Exactly solvable pieces for the spin-3/2 Heisenberg model on a 1/3-depleted simple cubic lattice, J = (1/2, 1/4, 1)

Spins 3/2 sit on an infinite simple cubic lattice with 1/3 of its sites removed. Its 3D cell has four sites (A, B1, B2, C), and B2(1,0,0) is B2 shifted by (1,0,0) cells. Each cell's eight bonds form three symmetry classes:
class 1, J₁ = 1/2: B1–B2, B1–B2(1,0,0) (making chains)
class 2, J₂ = 1/4: A–B1(0,0,−1), A–B1(−1,0,−1), A–B2, A–B2(−1,0,0) (making one-dimensional strands)
class 3, J₃ = 1: A–C, A–C(0,1,0) (making chains)
H = Σ J Sᵢ·Sⱼ counts each bond once, with ħ = 1. Bound the ground-state energy per site, e.

Decimal bounds are rounded outwards (lower ones down, upper ones up). Gaps and percentages come from the printed numbers.

Let cₖ be the mean of ⟨S·S⟩ over class k. The classes have 1/2, 1 and 1/2 bonds per site, so e = (1/4)c₁ + (1/4)c₂ + (1/2)c₃. An operator inequality on a small piece, averaged over its symmetry copies, constrains c₁, c₂ and c₃ in any state. Minimizing e under such constraints gives a lower bound. A piece's sites are numbered as listed, and a sum of spins shares its letter with its quantum number.

Single bonds allow −15/4 ≤ c₁, c₂, c₃ ≤ 9/4, so e ≥ −15/4, with the optimum c = (−15/4, −15/4, −15/4).

Stars.
(a) On the two-arm star {B1, B2, B2(1,0,0)}, K = S₂+S₃ and T = S₁+K give S₁·K = (1/2)T(T+1) − (1/2)K(K+1) − 15/8, with minimum −6 at (K, T) = (3, 3/2) (next −9/2 at (2, 1/2), then −7/2 at (3, 5/2)). Its two bonds of class 1 give 2c₁ ≥ −6, which the last optimum's −15/2 violates.
(b) On the three-arm star {A, B2, C, C(0,1,0)}, K = S₂+S₃+S₄ and T = S₁+K give S₁·K = (1/2)T(T+1) − (1/2)K(K+1) − 15/8, with minimum −33/4 at (K, T) = (9/2, 3) (next −27/4 at (7/2, 2), then −21/4 at (5/2, 1)). Its bonds 1–2 (class 2) and 1–3, 1–4 (class 3) give c₂ + 2c₃ ≥ −33/4, which the last optimum's −45/4 violates.
By (a) and (b), e = (1/8)(2c₁) + (1/4)(c₂ + 2c₃) ≥ −3/4 − 33/16 = −45/16, now at c = (−3, −9/4, −3).

Complete multipartite pieces.
(c) On the square {A, B1(−1,0,0), B2, B2(−1,0,0)} (opposite corners first), K = S₁+S₂, L = S₃+S₄ and T = K+L give K·L = (1/2)T(T+1) − (1/2)L(L+1) − (1/2)K(K+1), with minimum −12 at (K, L, T) = (3, 3, 0) (next −11 at (3, 3, 1)). Its bonds 2–3, 2–4 (class 1) and 1–3, 1–4 (class 2) give 2c₁ + 2c₂ ≥ −12, which the last optimum's −21/2 satisfies.
They gain nothing, as c = (−3, −9/4, −3) still satisfies both inequalities kept for these pieces. The other is 4c₂ ≥ −12, from equal weights on the square {A, A(1,0,0), B2, B1(0,0,−1)} (opposite corners first).

Trial states give upper bounds.
Put B2 and C down and A and B1 up, reversing with each step along the third axis. Then 2 of 2, 4 of 4 and 2 of 2 bonds are antiparallel, so c = (−9/4, −9/4, −9/4) and e ≤ −9/4 = −2.25.
On each antiparallel bond of class 1 or 3, with i up and j down, now apply exp(−2iθ SˣᵢSʸⱼ), and write s = sin θ, u = cos θ. These gates commute, and a partner of spin S shortens a site's mean spin by u^(2S). Summing 2S over a site's partners gives m = 6. With g = uᵐ⁻¹, a gated bond's ⟨S·S⟩ is multiplied by gᵢgⱼ + s(gᵢ + gⱼ), and any other's by u^(2S) for each partner that its ends don't share:
  c₁ = −(9/4)u¹⁰ − (9/2)su⁵
  c₂ = −(9/4)u¹²
  c₃ = −(9/4)u¹⁰ − (9/2)su⁵
At s = 0.13, c ≈ (−2.6268, −2.0313, −2.6268) and e ≤ −2.4779.

Each row keeps the pieces above it, except in the last column. Gaps run from the exact fractions above to the −2.4779 of the gated state, relative to its magnitude.
pieces added | inequalities kept for these pieces (the strongest for each left side) | e ≥ | gap | e ≥ from these and single bonds
single bonds | 6 | −3.7500 | 51% | −3.7500
stars | 10 | −2.8125 | 14% | −2.8125
complete multipartite pieces | 2 | −2.8125 | 14% | −3.3750
The last column also rests on:
  for complete multipartite pieces, e = (1/2)c₃ + (1/8)(2c₁ + 2c₂) ≥ −15/8 − 3/2 = −27/8
Of the inequalities kept in all rows together, eight aren't printed above, as no bound in the table needs them.

So −2.8125 ≤ e ≤ −2.4779. The gated state leaves slack 0.7464 in (a) and 0.9651 in (b). Multiplied by 1/8 and 1/4, that is 28% and 72% of the gap of 0.3346. With e ≤ −2.4779, single bonds and the lettered inequalities force −3.000 ≤ c₁ ≤ −1.661; c₂ ≤ 0.589; c₃ ≤ −1.955.